Three lower bounds compared for a Hulthén potential with exponential terms

(a) A particle in three dimensions has H = −∇² + V with V = −6/(e^r − 1) + 6e^(−r) (ħ²/2m = 1). E₀ is its lowest energy. Bound E₀ by a solvable potential, by a factorization and by Temple's inequality.
(b) As in (a), with V = −16/(e^r − 1) + 6e^(−r).

Bounds are rounded outwards (lower ones down, upper ones up), and energy variances are rounded up. Gaps, percentages and ratios of misses come from the rounded numbers as printed.

(a) The ground state has no node, so work among s states. On u = rψ, with u(0) = 0, H acts as −u″ + Vu. Put z = 1 − e^(−r) ∈ (0, 1), so that z′ = 1 − z and V = −6/z + 12 − 6z.

The Hulthén potential V₀ = −6/z has levels eₙ = −(6 + (n + 1)²)²/(2n + 2)² while (n + 1)² < 6, and a continuum from −6. Since
  V − V₀ − 6 = 6 − 6z = 6(1 − z) ≥ 0
min–max gives E₀ ≥ −49/4 + 6 = −25/4.

For real W(r), integrating ‖u′ + Wu‖² by parts gives H = A†A + U, with A = d/dr + W and U = V + W′ − W² (it is enough to treat u that vanish near r = 0). As A†A ≥ 0, E₀ ≥ inf U, and a number lies under U if the difference can be written with no negative term. With W = a/z + b, U = −(a² + a)/z² + (−2ab + a − 6)/z + 12 − b² − 6z, and inf U is largest near a = −0.885 and b = 2.95. For W = 3 − 7/(8z),
  W′ = 7/(8z²) − 7/(8z) and W² = 49/(64z²) − 21/(4z) + 9
  U = 7/(64z²) − 13/(8z) + 3 − 6z
  z²(U + 37/8) = 7/64 − 13z/8 + 61z²/8 − 6z³ = (z − 1/8)²(49/8 − 6z) + 7/512 ≥ 0
so E₀ ≥ −37/8 = −4.625.

Let E₁ be the bottom of the rest of the spectrum in this sector. With the same comparison to V₀ = −6/z, min–max gives E₁ ≥ −25/4 + 6 = −1/4. If E₁ ≥ ρ, then (H − E₀)(H − ρ) ≥ 0, so a state of mean energy η < ρ and variance σ² gives Temple's bounds η − σ²/(ρ − η) ≤ E₀ ≤ η.

For u = (1 − 2z/5)φ with φ = z e^(−2r), (H + 3)u = (−1/(5z) + 14/5 − 28z/5 + 12z²/5)φ. Averaging over the normalized φ², ⟨zⁿ⁺¹⟩/⟨zⁿ⟩ = (n + 3)/(n + 7), so ⟨1/z²⟩ = 15, ⟨1/z⟩ = 3, ⟨z⟩ = 3/7, ⟨z²⟩ = 3/14, ⟨z³⟩ = 5/42 and ⟨z⁴⟩ = 1/14. Then
  ‖u‖² = ⟨1 − 4z/5 + 4z²/25⟩ = 1 − 12/35 + 6/175 = 121/175
  (u, (H + 3)u) = ⟨−1/(5z) + 72/25 − 168z/25 + 116z²/25 − 24z³/25⟩ = −3/5 + 72/25 − 72/25 + 174/175 − 4/35 = 7/25
  ‖(H + 3)u‖² = ⟨1/(25z²) − 28/(25z) + 252/25 − 808z/25 + 224z²/5 − 672z³/25 + 144z⁴/25⟩ = 3/5 − 84/25 + 252/25 − 2424/175 + 48/5 − 16/5 + 72/175 = 7/25
so η = −3 + (7/25)/(121/175) = −314/121 and σ² = (7/25)/(121/175) − (49/121)² < 0.241. Thus E₀ ≥ −314/121 − 0.241/(−1/4 + 314/121) > −2.698.

So −2.698 ≤ E₀ ≤ −2.595, a gap of 3.9% of the binding energy. Numerically (uncertified) E₀ ≈ −2.6152. On the same scale the lower bounds −6.250, −4.625 and −2.698 miss it by 139%, 77% and 3.2%, and the upper by 0.77%. Here Temple's inequality comes 2.0098/0.0828 ≈ 24 times closer than the factorization.

(b) Put z = 1 − e^(−r) ∈ (0, 1), so that z′ = 1 − z and V = −16/z + 22 − 6z.

The Hulthén potential V₀ = −16/z has levels eₙ = −(16 + (n + 1)²)²/(2n + 2)² while (n + 1)² < 16, and a continuum from −16. Since
  V − V₀ − 16 = 6 − 6z = 6(1 − z) ≥ 0
min–max gives E₀ ≥ −289/4 + 16 = −225/4.

With W = a/z + b, U = −(a² + a)/z² + (−2ab + a − 16)/z + 22 − b² − 6z, and inf U is largest near a = −0.980 and b = 8.30. For W = 83/10 − 39/(40z),
  W′ = 39/(40z²) − 39/(40z) and W² = 1521/(1600z²) − 3237/(200z) + 6889/100
  U = 39/(1600z²) − 79/(100z) − 4689/100 − 6z
  z²(U + 269/5) = 39/1600 − 79z/100 + 691z²/100 − 6z³ = (z − 1/16)²(154/25 − 6z) + 1/3200 + 11z/3200 ≥ 0
so E₀ ≥ −269/5 = −53.8.

The Hulthén potential V₀ = −17/z has levels eₙ = −(17 + (n + 1)²)²/(2n + 2)² while (n + 1)² < 17, and a continuum from −17. Since
  z(V − V₀ − 17) = 1 + 5z − 6z² = (1 − z)(1 + 6z) ≥ 0
min–max gives E₁ ≥ −441/16 + 17 = −169/16 > −12.

For u = (1 − z/2)φ with φ = z e^(−7r), (H + 51)u = (3z² − 2z)φ. Averaging over the normalized φ², ⟨zⁿ⁺¹⟩/⟨zⁿ⟩ = (n + 3)/(n + 17), so ⟨z⟩ = 3/17, ⟨z²⟩ = 2/51, ⟨z³⟩ = 10/969 and ⟨z⁴⟩ = 1/323. Then
  ‖u‖² = ⟨1 − z + z²/4⟩ = 1 − 3/17 + 1/102 = 5/6
  (u, (H + 51)u) = ⟨−2z + 4z² − 3z³/2⟩ = −6/17 + 8/51 − 5/323 = −205/969
  ‖(H + 51)u‖² = ⟨4z² − 12z³ + 9z⁴⟩ = 8/51 − 40/323 + 9/323 = 59/969
so η = −51 + (−205/969)/(5/6) = −16555/323 and σ² = (59/969)/(5/6) − (82/323)² < 0.00862. Thus E₀ ≥ −16555/323 − 0.00862/(−12 + 16555/323) > −51.254090.

So −51.254090 ≤ E₀ ≤ −51.253869, a gap of 0.00043% of the binding energy. Numerically (uncertified) E₀ ≈ −51.2539650. On the same scale the lower bounds −56.250000, −53.800000 and −51.254090 miss it by 9.7%, 5.0% and 0.00024%, and the upper by 0.00019%. Here Temple's inequality comes 2.546035/0.000125 ≈ 20368 times closer than the factorization.